Which solvable potential comes closest to a sum of two powers?

In the continuum in three dimensions, H = −∇² + V(r) (ħ = 1, mass ½), with V(r) = r⁴ + 15√r. With n radial nodes, bound the levels (n = 0, ℓ = 0), (n = 0, ℓ = 1), (n = 0, ℓ = 2) and (n = 2, ℓ = 0) by pointwise comparison with solvable potentials. Errors, in brackets, are relative to the kinetic energy.

Bounds are rounded outwards (lower ones down, upper ones up). Errors and the gap come from the printed numbers.

Let U be V plus the centrifugal term. If U − W ≥ c everywhere, min–max puts each level above c plus W's level, and U − W ≤ c puts it below. Each c is proved in interval arithmetic, for rounded parameters. Only some of the forms tried are listed. On each side the last is the best, leaving aside any that barely improves on a simpler one. Errors are measured from the middle of the node count's interval.

For n = 0, ℓ = 0, U = r⁴ + 15√r, and a validated node count gives 16.679 < E < 16.680, with a kinetic energy near 4.08.
- The Coulomb form, W = s(s − 1)/r² − b/r, has the level −b²/(2n + 2s)². With s = 1 and b = 3.52: W = −3.52/r and U − W ≥ 17.605, tightest at r ≈ 0.57. Adding −(3.52/2)² ≈ −3.098 gives E ≥ 14.50 (53%).
- The pseudoharmonic form, W = s(s − 1)/r² + b²r², has the level b(4n + 2s + 1). With s = 0.82 and b = 2.51: W = −0.1476/r² + 6.3001r² and U − W ≥ 9.29, tightest at r ≈ 0.31 and 1.4. Adding 2.51·2.64 ≈ 6.626 gives E ≥ 15.91 (19%).
- The Pöschl–Teller form, W = α²s(s − 1)/sinh²(αr) − α²b(b + 1) sech²(αr), has the level −α²(b − s − 2n)² if b > s + 2n. With α = 0.79, s = 0.91 and b = 4.95: W = −0.05111379/sinh²(0.79r) − 18.38130525 sech²(0.79r) and U − W ≥ 26.469, tightest at r ≈ 0.26 and 0.96. Adding −(0.79·4.04)² ≈ −10.186 gives E ≥ 16.28 (9.8%).
- From below, the search found no gain from moving s away from 1 in the Coulomb form.
- The trigonometric Rosen–Morse form, W = s(s − 1)α²/sin²(αr) − bα cot(αr), has the level −b²/(2n + 2s)² + α²(n + s)² inside a wall at π/α. With α = 1.8, s = 1.27 and b = 3.16: W = 1.110996/sin²(1.8r) − 5.688 cot(1.8r) and U − W ≤ 13.512, tightest at r ≈ 0.31 and 0.97. Adding 2.286² − (3.16/2.54)² ≈ 3.67802 gives E ≤ 17.20 (13%).
The gap is 23%. This is how far the two best curves lie from U:
r | 0.18 | 0.37 | 0.65 | 1 | 1.4
probability inside r | 2% | 15% | 50% | 85% | 98%
Pöschl–Teller, below | 0.42 | 0.15 | 0.26 | 0.01 | 1.69
trigonometric Rosen–Morse, above | 1.17 | 0.04 | 0.14 | 0.01 | 3.14

For n = 0, ℓ = 1, U = r⁴ + 15√r + 2/r², and a validated node count gives 22.077 < E < 22.078, with a kinetic energy near 6.33.
- Pseudoharmonic, with s = 1.87 and b = 2.36: W = 1.6269/r² + 5.5696r² and U − W ≥ 10.743, tightest at r ≈ 1.2. Adding 2.36·4.74 ≈ 11.186 gives E ≥ 21.92 (2.5%).
- Trigonometric Rosen–Morse, with α = 1.3, s = 2.43 and b = 6.64: W = 5.872581/sin²(1.3r) − 8.632 cot(1.3r) and U − W ≤ 14.169, tightest at r ≈ 0.65 and 1.4. Adding 3.159² − (6.64/4.86)² ≈ 8.113 gives E ≤ 22.29 (3.4%).

For n = 0, ℓ = 2, U = r⁴ + 15√r + 6/r², and a validated node count gives 27.137 < E < 27.138, with a kinetic energy near 8.85.
- Pseudoharmonic, with s = 2.94 and b = 2.4: W = 5.7036/r² + 5.76r² and U − W ≥ 10.398, tightest at r ≈ 0.46 and 1.3. Adding 2.4·6.88 ≈ 16.512 gives E ≥ 26.91 (2.6%).
- Trigonometric Rosen–Morse, with α = 1.2, s = 3.31 and b = 6.9: W = 11.010384/sin²(1.2r) − 8.28 cot(1.2r) and U − W ≤ 12.602, tightest at r ≈ 0.72 and 1.4. Adding 3.972² − (6.9/6.62)² ≈ 14.690 gives E ≤ 27.30 (1.8%).

For n = 2, ℓ = 0, U = r⁴ + 15√r, and a validated node count gives 37.437 < E < 37.438, with a kinetic energy near 15.6.
- Oscillator, with s = 1 and b = 3.05: W = 9.3025r² and U − W ≥ 0, tightest at r ≈ 0 and 2.0. Adding 3.05·11 ≈ 33.55 gives E ≥ 33.5 (25%).
- Pseudoharmonic, with s = 0.95 and b = 2.65: W = −0.0475/r² + 7.0225r² and U − W ≥ 7.567, tightest at r ≈ 0.19 and 1.6. Adding 2.65·10.9 ≈ 28.885 gives E ≥ 36.45 (6.3%).
- Trigonometric Rosen–Morse, with α = 1.3, s = 1.57 and b = 6.77: W = 1.512381/sin²(1.3r) − 8.801 cot(1.3r) and U − W ≤ 19.18, tightest at r ≈ 0.30 and 1.8. Adding 4.641² − (6.77/7.14)² ≈ 20.64 gives E ≤ 39.9 (16%).

By these comparisons, the step from (n = 0, ℓ = 2) up to (n = 2, ℓ = 0) is between 9.1 and 13.0, which proves their order.